Exactly solvable pieces for the spin-1/2 Heisenberg model on a modulated simple cubic lattice, J = (1, −3/4, 1/4, 1/2)

Spins 1/2 sit on an infinite simple cubic lattice with a periodic pattern of couplings. Its 3D cell has three sites (A1, A2, B), and A1(1,0,0) is A1 shifted by (1,0,0) cells. Each cell's nine bonds form four symmetry classes:
class 1, J₁ = 1: A1–A1(1,0,0), A2–A2(1,0,0) (making chains)
class 2, J₂ = −3/4: B–B(1,0,0) (making chains)
class 3, J₃ = 1/4: A1–B, A1–B(0,−1,0), A2–B(0,0,1), A2–B(0,1,1) (making one-dimensional strands)
class 4, J₄ = 1/2: A1–A2, A1–A2(0,−1,0) (making chains)
H = Σ J Sᵢ·Sⱼ counts each bond once, with ħ = 1. Bound the ground-state energy per site, e.

Decimal bounds are rounded outwards (lower ones down, upper ones up). Gaps and percentages come from the printed numbers.

Let cₖ be the mean of ⟨S·S⟩ over class k. The classes have 2/3, 1/3, 4/3 and 2/3 bonds per site, so e = (2/3)c₁ − (1/4)c₂ + (1/3)c₃ + (1/3)c₄. An operator inequality on a small piece, averaged over its symmetry copies, constrains c₁, c₂, c₃ and c₄ in any state. Minimizing e under such constraints gives a lower bound. A piece's sites are numbered as listed, and a sum of spins shares its letter with its quantum number.

Single bonds allow −3/4 ≤ c₁, c₂, c₃, c₄ ≤ 1/4, so e ≥ −17/16, with the optimum c = (−3/4, 1/4, −3/4, −3/4).

Stars.
(a) On the four-arm star {A1, A2, A1(1,0,0), A1(−1,0,0), A2(0,−1,0)}, K = S₂+S₃+S₄+S₅ and T = S₁+K give S₁·K = (1/2)T(T+1) − (1/2)K(K+1) − 3/8, with minimum −3/2 at (K, T) = (2, 3/2) (next −1 at (1, 1/2), then 0 at (0, 1/2)). Its bonds 1–3, 1–4 (class 1) and 1–2, 1–5 (class 4) give 2c₁ + 2c₄ ≥ −3/2, which the last optimum's −3 violates.
(b) The four-arm star {A1, B, A1(1,0,0), A1(−1,0,0), B(0,−1,0)} has the levels of (a). Its bonds 1–3, 1–4 (class 1) and 1–2, 1–5 (class 3) give 2c₁ + 2c₃ ≥ −3/2, which the last optimum's −3 violates.
By c₂ ≤ 1/4, (a) and (b), e = (1/4)(−c₂) + (1/6)(2c₁ + 2c₄) + (1/6)(2c₁ + 2c₃) ≥ −1/16 − 1/4 − 1/4 = −9/16, now at c = (−1/2, 1/4, −1/4, −1/4).

Complete multipartite pieces.
(c) On the square {A1, A2(1,0,0), A2, A1(1,0,0)} (opposite corners first), K = S₁+S₂, L = S₃+S₄ and T = K+L give K·L = (1/2)T(T+1) − (1/2)L(L+1) − (1/2)K(K+1), with minimum −2 at (K, L, T) = (1, 1, 0) (next −1 at (1, 1, 1)). Its bonds 1–4, 2–3 (class 1) and 1–3, 2–4 (class 4) give 2c₁ + 2c₄ ≥ −2, which the last optimum's −3/2 satisfies.
They gain nothing, as c = (−1/2, 1/4, −1/4, −1/4) still satisfies all 4 inequalities kept for these pieces. The others aren't listed here.

Trial states give upper bounds.
Put A2 and B down and A1 up, reversing with each step along the first or third axis. Then 2 of 2, 1 of 1, 4 of 4 and 2 of 2 bonds are antiparallel, so c = (−1/4, −1/4, −1/4, −1/4) and e ≤ −13/48 < −0.2708.
On each antiparallel bond of class 1, 3 or 4, with i up and j down, now apply exp(−2iθ SˣᵢSʸⱼ), and write s = sin θ, u = cos θ. These gates commute, and a partner of spin S shortens a site's mean spin by u^(2S). Summing 2S over a site's partners gives m = 6 (A1, A2) and 4 (B). With g = uᵐ⁻¹, a gated bond's ⟨S·S⟩ is multiplied by gᵢgⱼ + s(gᵢ + gⱼ), and any other's by u^(2S) for each partner that its ends don't share:
  c₁ = −(1/4)u¹⁰ − (1/2)su⁵
  c₂ = −(1/4)u⁸
  c₃ = −(1/4)u⁸ − (1/4)su³ − (1/4)su⁵
  c₄ = −(1/4)u¹⁰ − (1/2)su⁵
At s = 0.21, c ≈ (−0.29333, −0.20873, −0.30470, −0.29333) and e ≤ −0.3427.
Or isolate the bonds {A1, A1(1,0,0)} and {A2, A2(1,0,0)} and the bond {B, B(1,0,0)}, repeated by (1,1,0), (1,−1,0) and (0,1,1). Rotation-averaged ground states make all other bonds vanish. So e ≤ (−2 × 3/4 − 3/16)/6 = −9/32 = −0.28125.

Each row keeps the pieces above it, except in the last column. Gaps run from the exact fractions above to the −0.3427 of the gated state, relative to its magnitude.
pieces added | inequalities kept for these pieces (the strongest for each left side) | e ≥ | gap | e ≥ from these and single bonds
single bonds | 8 | −1.0625 | 210% | −1.0625
stars | 21 | −0.5625 | 64% | −0.5625
complete multipartite pieces | 4 | −0.5625 | 64% | −0.8125
The last column also rests on:
  4c₃ ≥ −2, from equal weights on the square {A1, A2(0,−1,−1), B, B(0,−1,0)} (opposite corners first)
  for complete multipartite pieces, e = (1/3)c₁ + (1/4)(−c₂) + (1/6)(2c₁ + 2c₄) + (1/12)(4c₃) ≥ −1/4 − 1/16 − 1/3 − 1/6 = −13/16
Of the inequalities kept in all rows together, 21 aren't printed above, as no bound in the table needs them.

So −0.5625 ≤ e ≤ −0.3427. The gated state leaves slack 0.4587 in c₂ ≤ 1/4, 0.3267 in (a) and 0.3039 in (b). Multiplied by 1/4, 1/6 and 1/6, that is 52%, 25% and 23% of the gap of 0.2198. With e ≤ −0.3427, single bonds and the lettered inequalities force c₂ ≥ −0.630.